Building the Kantorovich potential of three electrons on 13 sites of a triangular lattice

A finite lattice model has three electrons, at most one per site. Along two unit vectors at 60°, the sites are A (2,0), B (1,1), C (2,1), D (4,1), E (0,2), F (1,2), G (2,2), H (3,2), J (0,3), K (1,3), L (2,3), M (3,3), P (0,4):

    A
   B C   D
  E F G H
   J K L M
    P

The screened pair energy 120 exp(−r/5)/r is rounded to w = 98, 49, 40, 27, 22, 17, 16 at squared distances r² = 1, 3, 4, 7, 9, 12, 13. The mean occupations are ρ = A 0.2, B 0.1, C 0.1, D 0.1, E 0.3, F 0.3, G 0.3, H 0.2, J 0.3, K 0.3, L 0.3, M 0.4, P 0.1. A plan is a mixture of configurations (lists of occupied sites) with these means, and V is the least mean repulsion of any plan. No quantum state with these occupations has less.

The pair energies are
   B  C  D  E  F  G  H  J  K  L  M  P
A 98 98 27 40 49 40 27 27 27 22 16 17
B    98 22 98 98 49 27 49 40 27 17 27
C       40 49 98 98 49 40 49 40 27 27
D          16 27 49 98 17 27 40 49 16
E             98 40 22 98 49 27 16 40
F                98 40 98 98 49 27 49
G                   98 49 98 98 49 40
H                      27 49 98 98 27
J                         98 40 22 98
K                            98 40 98
L                               98 49
M                                  27

Given any potential u on the sites, call a configuration's repulsion minus its sum of u its net energy. If c is the lowest of the 286 net energies, averaging gives V ≥ c + Σ u_i ρ_i. Start from the potential of ρ less the one unit of charge nearest the site (its own first), rounded: u = A 51, B 67, C 81, D 51, E 64, F 120, G 117, H 87, J 86, K 116, L 104, M 57, P 65. The lowest is DFL, with c = 116 − 51 − 120 − 104 = −159, so V ≥ −159 + 258.9 = 99.9.

If every lowest configuration has at most k electrons in a set S, but ρ(S) > k, raising u on S by δ gains δ(ρ(S) − k), until a fuller configuration ties. Each step scans many sets for an S with a large gain. It lists the configurations that are lowest, then one that ties with them soonest and its present net energy.
1. S = CEGM has ρ = 1.1 but gets none from DFL. CJL has 1 there, at 120 − 81 − 86 − 104 = −151, so δ = 8. Now u = (51, 67, 89, 51, 72, 120, 125, 87, 86, 116, 104, 65, 65), c = −159, V ≥ 108.7.
2. S = AHKM has ρ = 1.1 but gets none from CJL, DFL. EGM has 1 there, at 105 − 72 − 125 − 65 = −157, so δ = 2. Now u = (53, 67, 89, 51, 72, 120, 125, 89, 86, 118, 104, 67, 65), c = −159, V ≥ 110.9.
3. S = ABCDEFGJKP has ρ = 2.1 but gets 2 from CJL, DFL, EGM, EHK. DEK has 3 there, at 92 − 51 − 72 − 118 = −149, so δ = 10. Now u = (63, 77, 99, 61, 82, 130, 135, 89, 96, 128, 104, 67, 75), c = −179, V ≥ 111.9.
4. S = ABFJKMP has ρ = 1.7 but gets 1 from CJL, DEK, DFL, EGM, EHK. AGJ has 2 there, at 116 − 63 − 135 − 96 = −178, so δ = 1. Now u = (64, 78, 99, 61, 82, 131, 135, 89, 97, 129, 104, 68, 76), c = −180, V ≥ 112.6.
5. S = ABEFJKLMP has ρ = 2.3 but gets 2 from AGJ, BHK, CJL, CKM, DEK, DFL, EGM, EHK, FHP, GJM. AFL has 3 there, at 120 − 64 − 131 − 104 = −179, so δ = 1. Now u = (65, 79, 99, 61, 83, 132, 135, 89, 98, 130, 105, 69, 77), c = −182, V ≥ 112.9.
6. S = BEFJKLMP has ρ = 2.1 but gets at most 2 from AFL, AGJ, BHK, CJL, CKM, DEK, DFL, EGM, EHK, FHP, GJM. BKM has 3 there, at 97 − 79 − 130 − 69 = −181, so δ = 1. Now u = (65, 80, 99, 61, 84, 133, 135, 89, 99, 131, 106, 70, 78), c = −184, V ≥ 113.

The lowest configurations can now be mixed into ρ, and such a plan attains the bound:
probability | configuration | repulsion | sum of u
0.2 | AFL | 49 + 22 + 49 = 120 | 304
0.2 | GJM | 49 + 49 + 22 = 120 | 304
0.1 | BKM | 40 + 17 + 40 = 97 | 281
0.1 | CJL | 40 + 40 + 40 = 120 | 304
0.1 | DEK | 16 + 27 + 49 = 92 | 276
0.1 | EGM | 40 + 16 + 49 = 105 | 289
0.1 | EHK | 22 + 49 + 49 = 120 | 304
0.1 | FHP | 40 + 49 + 27 = 116 | 300
Hence V = 0.2·120 + 0.2·120 + 0.1·97 + 0.1·120 + 0.1·92 + 0.1·105 + 0.1·120 + 0.1·116 = 113, which is 116.49 below the mean field, Σ_{i<j} w_ij ρ_i ρ_j = 229.49. Relative to that 116.49, the gap was 11% initially, 3.7% after step 1, 0.94% after step 3 and 0.086% after step 5.